A ground-state mean from energy bounds: an Ising model with transverse fields on some sites on an open chain of four sites

Each site has a spin ½ with Pauli matrices X, Y, Z, and a string is a product of these. Enclose ⟨O⟩ in any ground state, for
  (a) H = 2Z₁Z₂ + 2Z₂Z₃ + 2Z₃Z₄ − 2X₂ − X₃ − 3X₄
    O = X₂ + X₃ + X₄
  (b) H = −3Z₁Z₂ − 3Z₂Z₃ − 3Z₃Z₄ − 2X₃ − X₄
    O = X₃ + X₄
  (c) H = 2Z₁Z₂ + 4Z₂Z₃ + 2Z₃Z₄ − X₁ − X₂ − X₃
    O = X₃

Bounds are rounded outwards (lower ones down, upper ones up). Percentages come from the rounded numbers as printed.

(a) For an upper bound, take these blocks side by side (unnormalized, with Z = 1 on ↑):
  4|↓↑⟩ + |↓↓⟩ on sites 1 and 2, with ⟨X₂⟩ = 8/17, ⟨Z₂⟩ = 15/17, ⟨Z₁Z₂⟩ = −15/17
  |↑↑⟩ + |↑↓⟩ + 5|↓↑⟩ + 3|↓↓⟩ on sites 3 and 4, with ⟨X₃⟩ = 4/9, ⟨Z₃⟩ = −8/9, ⟨X₄⟩ = 8/9, ⟨Z₃Z₄⟩ = −4/9
A term's mean is the product of its parts' means in the blocks. This gives ⟨H⟩ = 2·(−15/17) + 2·(15/17)·(−8/9) + 2·(−4/9) − 2·(8/17) − 4/9 − 3·(8/9) = −422/51 ≤ −8.2745.

If K = H + λO has ⟨K⟩ ≥ L in every state, then in a ground state λ⟨O⟩ is at least L minus the trial energy.

For λ = 1, K = 2Z₁Z₂ + 2Z₂Z₃ + 2Z₃Z₄ − X₂ − 2X₄. On any set of mutually anticommuting strings P, Σ⟨P⟩² ≤ 1, because the operator Σ⟨P⟩P has the mean Σ⟨P⟩² and squares to that same number. These inequalities can be added with weights. The weighted sets
  3 × {Z₁Z₂, X₂}
  3 × {Z₂Z₃, X₂}
  4 × {Z₃Z₄, X₄}
add up to 3⟨Z₁Z₂⟩² + 3⟨Z₂Z₃⟩² + 4⟨Z₃Z₄⟩² + 6⟨X₂⟩² + 4⟨X₄⟩² ≤ 10. By Cauchy–Schwarz, with each squared coupling divided by its coefficient in that sum,
  ⟨K⟩² ≤ 10·(4/3 + 4/3 + 4/4 + 1/6 + 4/4) = 145/3,
so ⟨O⟩ ≥ (−√(145/3) + 8.2745) ≥ 1.322.

For λ = −3/2, K = 2Z₁Z₂ + 2Z₂Z₃ + 2Z₃Z₄ − (7/2)X₂ − (5/2)X₃ − (9/2)X₄. The weighted sets
  5 × {Z₁Z₂, X₂}
  1 × {Z₂Z₃, X₂}
  4 × {Z₂Z₃, X₃}
  7 × {Z₃Z₄, X₄}
add up to 5⟨Z₁Z₂⟩² + 5⟨Z₂Z₃⟩² + 7⟨Z₃Z₄⟩² + 6⟨X₂⟩² + 4⟨X₃⟩² + 7⟨X₄⟩² ≤ 17. By Cauchy–Schwarz,
  ⟨K⟩² ≤ 17·(4/5 + 4/5 + 4/7 + (49/4)/6 + (25/4)/4 + (81/4)/7) = 247571/1680,
so ⟨O⟩ ≤ (√(247571/1680) − 8.2745)/(3/2) ≤ 2.577.

Hence 1.322 ≤ ⟨O⟩ ≤ 2.577, which is 21% of [−3, 3]. Numerically (uncertified) ⟨O⟩ ≈ 1.803.

(b) For an upper bound, take these blocks side by side:
  |↓↓↑⟩ + 6|↓↓↓⟩ on sites 1, 2 and 3, with ⟨X₃⟩ = 12/37, ⟨Z₃⟩ = −35/37, ⟨Z₁Z₂⟩ = 1, ⟨Z₂Z₃⟩ = 35/37
  |↑⟩ + 5|↓⟩ on site 4, with ⟨X₄⟩ = 5/13, ⟨Z₄⟩ = −12/13
This gives ⟨H⟩ = −3 − 3·(35/37) − 3·(−35/37)·(−12/13) − 2·(12/37) − 5/13 = −4565/481 ≤ −9.4906.

For λ = 1, K = −3Z₁Z₂ − 3Z₂Z₃ − 3Z₃Z₄ − X₃. The weighted sets
  1 × {Z₁Z₂}
  1 × {Z₂Z₃, X₃}
  1 × {Z₃Z₄, X₃}
add up to ⟨Z₁Z₂⟩² + ⟨Z₂Z₃⟩² + ⟨Z₃Z₄⟩² + 2⟨X₃⟩² ≤ 3. By Cauchy–Schwarz,
  ⟨K⟩² ≤ 3·(9 + 9 + 9 + 1/2) = 165/2,
so ⟨O⟩ ≥ (−√(165/2) + 9.4906) ≥ 0.407.

For λ = −1, K = −3Z₁Z₂ − 3Z₂Z₃ − 3Z₃Z₄ − 3X₃ − 2X₄. The weighted sets
  3 × {Z₁Z₂}
  4 × {Z₂Z₃, X₃}
  1 × {Z₃Z₄, X₃}
  3 × {Z₃Z₄, X₄}
add up to 3⟨Z₁Z₂⟩² + 4⟨Z₂Z₃⟩² + 4⟨Z₃Z₄⟩² + 5⟨X₃⟩² + 3⟨X₄⟩² ≤ 11. By Cauchy–Schwarz,
  ⟨K⟩² ≤ 11·(9/3 + 9/4 + 9/4 + 9/5 + 4/3) = 3509/30,
so ⟨O⟩ ≤ (√(3509/30) − 9.4906) ≤ 1.325.

Hence 0.407 ≤ ⟨O⟩ ≤ 1.325, which is 23% of [−2, 2]. Numerically ⟨O⟩ ≈ 0.698.

(c) For an upper bound, start from the uniform mixture with Z₁Z₂ = Z₂Z₃ = Z₃Z₄ = −1. With c = cos θ and s = sin θ, U = exp(iθG/2) has U†PU = cP + i·sPG if P anticommutes with G. Apply U in turn for
  G = Y₁Z₂, c₁ = 15/17, s₁ = 8/17
  G = Y₂Z₃, c₂ = 40/41, s₂ = 9/41
  G = Y₃Z₄, c₃ = 40/41, s₃ = 9/41
Only products of the fixed strings have nonzero means in the starting state, so ⟨Z₁Z₂⟩ = −c₁c₂ = −600/697, ⟨Z₂Z₃⟩ = −c₂c₃ = −1600/1681, ⟨Z₃Z₄⟩ = −c₃ = −40/41, ⟨X₁⟩ = s₁ = 8/17, ⟨X₂⟩ = s₂ = 9/41, ⟨X₃⟩ = s₃ = 9/41. This gives ⟨H⟩ = 2·(−600/697) + 4·(−1600/1681) + 2·(−40/41) − 8/17 − 9/41 − 9/41 ≤ −8.3897.

For λ = 1, K = 2Z₁Z₂ + 4Z₂Z₃ + 2Z₃Z₄ − X₁ − X₂. The weighted sets
  1 × {Z₁Z₂, X₁}
  2 × {Z₂Z₃, X₂}
  1 × {Z₃Z₄}
add up to ⟨Z₁Z₂⟩² + 2⟨Z₂Z₃⟩² + ⟨Z₃Z₄⟩² + ⟨X₁⟩² + 2⟨X₂⟩² ≤ 4. By Cauchy–Schwarz,
  ⟨K⟩² ≤ 4·(4 + 16/2 + 4 + 1 + 1/2) = 70,
so ⟨O⟩ ≥ (−√70 + 8.3897) ≥ 0.023.

For λ = −2, K = 2Z₁Z₂ + 4Z₂Z₃ + 2Z₃Z₄ − X₁ − X₂ − 3X₃. The weighted sets
  3 × {Z₁Z₂, X₁}
  1 × {Z₁Z₂, X₂}
  2 × {Z₂Z₃, X₂}
  6 × {Z₂Z₃, X₃}
  4 × {Z₃Z₄, X₃}
add up to 4⟨Z₁Z₂⟩² + 8⟨Z₂Z₃⟩² + 4⟨Z₃Z₄⟩² + 3⟨X₁⟩² + 3⟨X₂⟩² + 10⟨X₃⟩² ≤ 16. By Cauchy–Schwarz,
  ⟨K⟩² ≤ 16·(4/4 + 16/8 + 4/4 + 1/3 + 1/3 + 9/10) = 1336/15,
so ⟨O⟩ ≤ (√(1336/15) − 8.3897)/2 ≤ 0.524.

Hence 0.023 ≤ ⟨O⟩ ≤ 0.524, which is 25% of [−1, 1]. Numerically ⟨O⟩ ≈ 0.171.